How low can the energy of NaAlH₄ go?

28 nonrelativistic electrons move in the continuum among 6 fixed point nuclei: one of charge 13, one of charge 11 and four of charge 1. All Coulomb terms are included. E is the infimum of the ground-state energy, in hartrees, over all positions of the nuclei at which balls around them don't overlap, of radius 1.4 bohr for Al, 1.4 bohr for Na and 0.6 bohr for H. Bound it by hand.

Final and intermediate bounds are rounded outwards (lower ones down, upper ones up) unless marked ≈, with the constant K rounded down. Gaps come from the printed bounds.

1. The united atom. Drop every repulsion, and give a nucleus of charge Z the share Z/28 of the kinetic energy. The Hamiltonian becomes an average of bare atoms of charge 28, whose shells fill as 2, 8, 18:
E ≥ −392·(2 + 8/4 + 18/9) = −2352.

2. The nearest nucleus. The potential is linear in each nuclear charge, so at worst each is 0 or 13. By Baxter's inequality the whole potential energy is at least −Σ 27/dᵢ, where dᵢ is electron i's distance from the nearest nucleus. The kinetic energy at density ρ is at least K∫ρ^(5/3) (Lieb–Thirring), with K = 2.23 (Frank, Hundertmark, Jex and Nam), and Kρ^(5/3) − Wρ ≥ −cW₊^(5/2) with c = 0.4(0.6/K)^(3/2). Here c ≤ 0.0559. For W = 27/d − 27/0.2, ∫W₊^(5/2) ≤ 6·(5π²/4)·27^(5/2)·√0.2 ≤ 125400, so
E ≥ −0.0559·125400 − 28·27/0.2 ≥ −10790.

3. Neutral balls. By Lieb and Oxford, Σ 1/rᵢⱼ averages at least the Hartree energy D less 1.68∫ρ^(4/3). Since 1.68ρ^(4/3) ≤ 0.23ρ^(5/3) + 0.84²ρ/0.23, that costs 0.84²·28/0.23 ≤ 85.90 and leaves K = 2, with c ≤ 0.0658. Replace D by its tangent at a set of spherical clouds, each of which screens one nucleus to W = Z(1 − r/R)²/r within a radius R that fits in its ball. By Newton's theorem the clouds' mutual energy cancels the nuclear repulsion. Each cloud's own energy is 2Z²/(3R), and ∫W^(5/2) = (2048π/693)Z^(5/2)√R.
Al, with R = 0.72: 2·13²/(3·0.72) + 0.0658·(2048π/693)·13^(5/2)·√0.72 ≤ 472.4
Na, with R = 0.76: 2·11²/(3·0.76) + 0.0658·(2048π/693)·11^(5/2)·√0.76 ≤ 319.9
H, with R = 0.6: 2·1²/(3·0.6) + 0.0658·(2048π/693)·1^(5/2)·√0.6 ≤ 1.585
So E ≥ −472.4 − 319.9 − 4·1.585 − 85.90 ≥ −885.

4. Separate atoms as the trial state. For this bound, take the fillings 1s² 2p⁶ 2s² 3d³ and 1s² 2p⁶ 2s² 3s¹, which needn't be the atom's own. Average over determinants and drop exchange. By Newton's theorem each pair repels by at most ⟨1/r⟩ of its later member, so each subshell sees a point charge Z* and can be hydrogenic. Within a nodeless one there is a further factor 1 − C(4n, 2n)/16ⁿ, at most 5/8 for 1s, 0.73 for 2p and 0.78 for 3d. Some combination of hydrogenic 1s, 2s and 3s is orthogonal to the 1s and 2s already chosen, and serves as 3s with energy at most −Z*²/18; likewise for 2s.
Al 1s²: Z* = 13 − 5/16 = 12.6875, energy −2·12.6875²/2 ≤ −160.9
Al 2p⁶: Z* = 13 − 2 − 2.5·0.73 = 9.175, energy −6·9.175²/8 ≤ −63.1
Al 2s²: Z* = 13 − 8 − 0.5 = 4.5, energy −2·4.5²/8 ≤ −5.0
Al 3d³: Z* = 13 − 10 − 0.78 = 2.22, energy −3·2.22²/18 ≤ −0.82
Na 1s²: Z* = 11 − 5/16 = 10.6875, energy −2·10.6875²/2 ≤ −114.2
Na 2p⁶: Z* = 11 − 2 − 2.5·0.73 = 7.175, energy −6·7.175²/8 ≤ −38.6
Na 2s²: Z* = 11 − 8 − 0.5 = 2.5, energy −2·2.5²/8 ≤ −1.5
Na 3s¹: Z* = 11 − 10 = 1, energy −1²/18 ≤ −0.055
A hydrogen atom has −1/2.
Adding the atoms, E ≤ −229.82 − 154.355 − 4·1/2 ≤ −386.

Result: −885 ≤ E ≤ −386. Relative to the trial state's total binding, 386, the gaps are 509% (united atom), 2695% (Baxter and Lieb–Thirring) and 129% (neutral balls). Step 1 isn't extensive: for 4 copies of NaAlH₄ the united atom gives −6272·(2 + 8/4 + 18/9 + 32/16 + 50/25 + 2/36) ≈ −63070, below step 2's −43160.